Ising model on the Shastry–Sutherland lattice, with J₁, J₂, J₃, J₅, J₆ and h

The infinite Shastry–Sutherland lattice has sites (1,−2), (−2,−1), (2,1), (−1,2), repeated with periods (6,0) and (0,6), with metric R² = x² + y². Each site has a spin σ = ±1, and H = Σ J σᵢσⱼ − Σ h σᵢ, counting each pair once, with couplings labelled by symmetry class.

class | R² | example | pairs per site
1 | 8 | (4,−1) to (2,1) | 1/2
2 | 10 | (2,1) to (−1,2) | 2
3 | 20 | (−2,−1) to (2,1) | 1
5 | 34 | (1,−2) to (−4,1) | 2
6 | 36 | (−4,1) to (2,1) | 2

Bound the ground-state energy per site, E₀, for (J₁, J₂, J₃, J₅, J₆, h) = (3, 1, 1, −1, 1, 1) and (8, 5, 4, 1, 1, 19).

With spatial averages M = ⟨σ⟩ and C = ⟨σᵢσⱼ⟩, the energy per site is E = (1/2)J₁C₁ + 2J₂C₂ + J₃C₃ + 2J₅C₅ + 2J₆C₆ − hM. An inequality that holds in every state of a small cluster can be averaged over all the cluster's symmetry images. That makes it a linear constraint on these moments in any configuration, periodic or not. Below, a, b, c, … are the values on a cluster's sites, in order, and brackets give the classes of their pairs. Each step adds a constraint that the last optimum violates, and minimizes E again. The steps were picked from a wider search, with the final certificate known.

For (3, 1, 1, −1, 1, 1), E = −M + (3/2)C₁ + 2C₂ + C₃ − 2C₅ + 2C₆. Term by term, E ≥ −19/2 at the moments (M, C₁, C₂, C₃, C₅, C₆) = (1, −1, −1, −1, 1, −1).
On the pair a (−2,−1), b (2,1) [in class 3], L₁ = ⟨(1−a)(1−b)⟩ = 1 − 2M + C₃ ≥ 0. It was −2 at the last optimum; now linear programming gives E ≥ −17/2 at (0, −1, −1, −1, 1, −1).
On the triangle a (1,−2), b (−4,1), c (1,4) [ab, bc in class 5; ac in 6], ⟨(a−b+c)²⟩ = 3 − 4C₅ + 2C₆ ≥ 1, as the sum is odd, so L₂ = 1 − 2C₅ + C₆ ≥ 0. It was −2; now E ≥ −13/2 at (0, −1, −1, −1, 0, −1).
On (1,−2), (2,1), (1,4) [ab, bc in 2; ac in 6], (a+b+c)² ≥ 1 gives L₃ = 1 + 2C₂ + C₆ ≥ 0. It was −2; now E ≥ −9/2 at (0, −1, −1, −1, 1, 1).
On (4,−1), (−1,2), (1,4) [bc in 1; ab, ac in 5], (b+c−a)² ≥ 1 gives L₄ = 1 + C₁ − 2C₅ ≥ 0. It was −2, but (0, −1, 0, −1, 0, −1) still reaches −9/2.
On (1,−2), (−1,2), (1,4) [bc in 1; ab in 3; ac in 6], (a+b+c)² ≥ 1 gives L₅ = 1 + C₁ + C₃ + C₆ ≥ 0. It was −2; now E ≥ −7/2 at (1, −1, 0, 1, 0, −1).
On (2,1), (−1,2) [in class 2], L₆ = ⟨(1−a)(1−b)⟩ = 1 − 2M + C₂ ≥ 0. It was −1; now E ≥ −19/6 at (1/3, −1/3, −1/3, −1/3, 1/3, −1/3).
On a (1,−2), b (−2,−1), c (2,1), d (−1,2), e (1,4) [de in 1; ab, ac, bd, cd, ce in 2; ad, bc in 3; be in 5; ae in 6], ⟨(a+b+c+d+e)²⟩ = 5 + 2C₁ + 10C₂ + 4C₃ + 2C₅ + 2C₆ ≥ 1, so L₇ = 2 + C₁ + 5C₂ + 2C₃ + C₅ + C₆ ≥ 0. It was −2/3; now E ≥ −25/8 at (3/8, −1/2, −1/4, 0, 1/4, −1/2).
On a (5,−4), b (1,−2), c (7,−2), d (4,−1), e (2,1), f (−1,2), g (5,2), k (1,4), add these lines, whose means follow the arrows:
  −2(a + b + c + d + e + f + g + k) → −16M
  3(ac + fk) + 2de → 8C₁
  3(ad + cd + ef + ek) + 2(bd + be + dg + eg) → 20C₂
  ab + bf + cg + gk → 4C₃
  ae + ce + df + dk → 4C₅
  2(ag + bc + bk + fg) → 8C₆
Over 2⁸ states the least sum is −12, so L₈ = 3 − 4M + 2C₁ + 5C₂ + C₃ + C₅ + 2C₆ ≥ 0. It was −3/2; now E ≥ −11/4 at (0, −1/2, −1/4, 0, 1/4, −1/2).
The certificate is E + 11/4 = (13/16)L₂ + (1/16)L₃ + (3/8)L₄ + (1/2)L₅ + (1/8)L₇ + (1/4)L₈, in which no term is negative. From above, a search of periodic cells suggests σ = −1 only where 2x + 3y ≡ 1, 2, 4, 5, 7, 8, 10, 11 mod 24 (16-site cell). Per cell 6 of 8, 20 of 32, 8 of 16, 12 of 32 and 24 of 32 pairs are antiparallel, which matches the optimum, so E₀ = −11/4.
Relative to the ordering energy (a uniformly random configuration’s energy minus this one’s), 11/4, the gap went 245%, 209%, 136%, 64%, 64%, 27%, 15%, 14%, 0, and dropping one constraint reopens it to 27% (L₂), 1.8% (L₃), 18% (L₄), 35% (L₅), 9.1% (L₇) or 14% (L₈). For general couplings the multipliers are (12J₃ + 4J₆ + 6h − 7J₁ − 2J₂ − 14J₅)/16 on L₂, (5J₁ + 6J₂ − 20J₃ + 10J₅ + 20J₆ − 10h)/16 on L₃, (3J₁ + 2J₂ − 4J₃ − 2J₅ − 4J₆ − 2h)/8 on L₄, (J₁ − 2J₂ + 2J₅ + 4J₆ − h)/4 on L₅, (2J₂ + 4J₃ − J₁ − 2J₅ − 4J₆)/8 on L₇ and h/4 on L₈. Varying h alone, the proof holds for 0 ≤ h ≤ 11/10.

For (8, 5, 4, 1, 1, 19), E = −19M + 4C₁ + 10C₂ + 4C₃ + 2C₅ + 2C₆. With L₁ to L₈, E ≥ −27/2 at (1/2, −1, 0, 0, −1, 1).
On (4,−1), (2,1) [in class 1], L₉ = ⟨(1−a)(1−b)⟩ = 1 − 2M + C₁ ≥ 0. It was −1; now E ≥ −12 at (2/5, −1/5, −1/5, −1/5, −1, 3/5).
On the square a (1,−2), b (−2,−1), c (2,1), d (−1,2) [ab, ac, bd, cd in 2; ad, bc in 3], ⟨(a+b+c+d−1)²⟩ = 5 − 8M + 8C₂ + 4C₃ ≥ 1, so L₁₀ = 1 − 2M + 2C₂ + C₃ ≥ 0. It was −2/5; now E ≥ −23/2 at (1/2, 0, 0, 0, −1, 0).
On the sites of L₇, ⟨(a+b+c+d+e−2)²⟩ = 9 − 20M + 2C₁ + 10C₂ + 4C₃ + 2C₅ + 2C₆ ≥ 1, so L₁₁ = 4 − 10M + C₁ + 5C₂ + 2C₃ + C₅ + C₆ ≥ 0. It was −2; now E ≥ −9 at (1/5, −3/5, −3/5, 3/5, −3/5, 1).
On a (1,−2), b (−2,−1), c (4,−1), d (−4,1), e (2,1), f (−1,2), g (1,4), add:
  −2c − 3(a + d + g) − 5(b + e + f) → −26M
  2(bd + ce + fg) → 6C₁
  3(bf + ef) + 2(ab + ae + df + eg) + ac → 15C₂
  3be + 2af → 5C₃
  2bg + ad + cf + cg + dg → 6C₅
  ag + bc + de → 3C₆
Over 2⁷ states the least sum is −11, so L₁₂ = 11 − 26M + 6C₁ + 15C₂ + 5C₃ + 6C₅ + 3C₆ ≥ 0. It was −22/5; now E ≥ −405/47 at (13/47, −21/47, −1/47, −19/47, 13/47, −7/47).
On a (1,−2), b (2,1), c (−1,2), d (1,4) [cd in 1; ab, bc, bd in 2; ac in 3; ad in 6], ⟨(a+b+c+d−1)²⟩ = 5 − 8M + 2C₁ + 6C₂ + 2C₃ + 2C₆ ≥ 1, so L₁₃ = 2 − 4M + C₁ + 3C₂ + C₃ + C₆ ≥ 0. It was −8/47; now E ≥ −17/2 at (3/10, −2/5, 0, −2/5, 1/5, 0).
On a cluster of 13 sites, optimized weights (not listed), checked on all 2¹³ states, give L₁₄ = 87 − 196M + 29C₁ + 116C₂ + 50C₃ + 14C₅ + 24C₆ ≥ 0. It was −3/5; now E ≥ −415/49 at (15/49, −19/49, −3/49, −13/49, 11/49, 3/49).
The certificate is E + 415/49 = (111/98)L₉ + (10/49)L₁₀ + (3/49)L₁₁ + (10/49)L₁₂ + (5/49)L₁₃ + (5/98)L₁₄. Take σ = −1 only at (5,−10), (−2,−7), (4,−7), (−11,−2), (−5,−2), (1,−2), (7,−2), (10,−1), (−10,1), (2,1), (14,1), (−5,4), (7,4), (−2,5), (2,7), (14,7), (−5,10), (−2,11), with periods (6,18), (24,−6) (52-site cell). Per cell 18 of 26, 58 of 104, 30 of 52, 38 of 104 and 46 of 104 pairs are antiparallel, and the moments are (4/13, −5/13, −3/26, −2/13, 7/26, 3/26), so −415/49 ≤ E₀ ≤ −109/13. The gap, (3/49)·(1/26) + (10/49)·(2/13) + (5/98)·1 = 54/637, comes from L₁₁ = 1/26, L₁₂ = 2/13 and L₁₄ = 1. The search did not close it.
Relative to the ordering energy, 109/13, the gap went 61%, 43%, 37%, 7.3%, 2.8%, 1.4%, 1.0%, and dropping one constraint widens it to 2.9% (L₉), 1.6% (L₁₀), 1.2% (L₁₁), 7.3% (L₁₂), 1.1% (L₁₃) or 1.4% (L₁₄). The simpler choice of σ = −1 only at (4,−7), (−4,−5), (−7,−4), (1,−2), (10,−1), (2,1), (5,2), (−5,4), (−2,5), (8,7), (−1,8), (7,10), with periods (18,0), (0,18) (36-site cell) has moments (1/3, −1/3, 1/9, −1/3, 1/9, −1/3), so the certificate's nonzero terms are L₁₀ = 2/9 and L₁₄ = 16/9, and it lies (10/49)·(2/9) + (5/98)·(16/9) = 20/147 above the lower bound.

The searches whose results were kept took 2 s.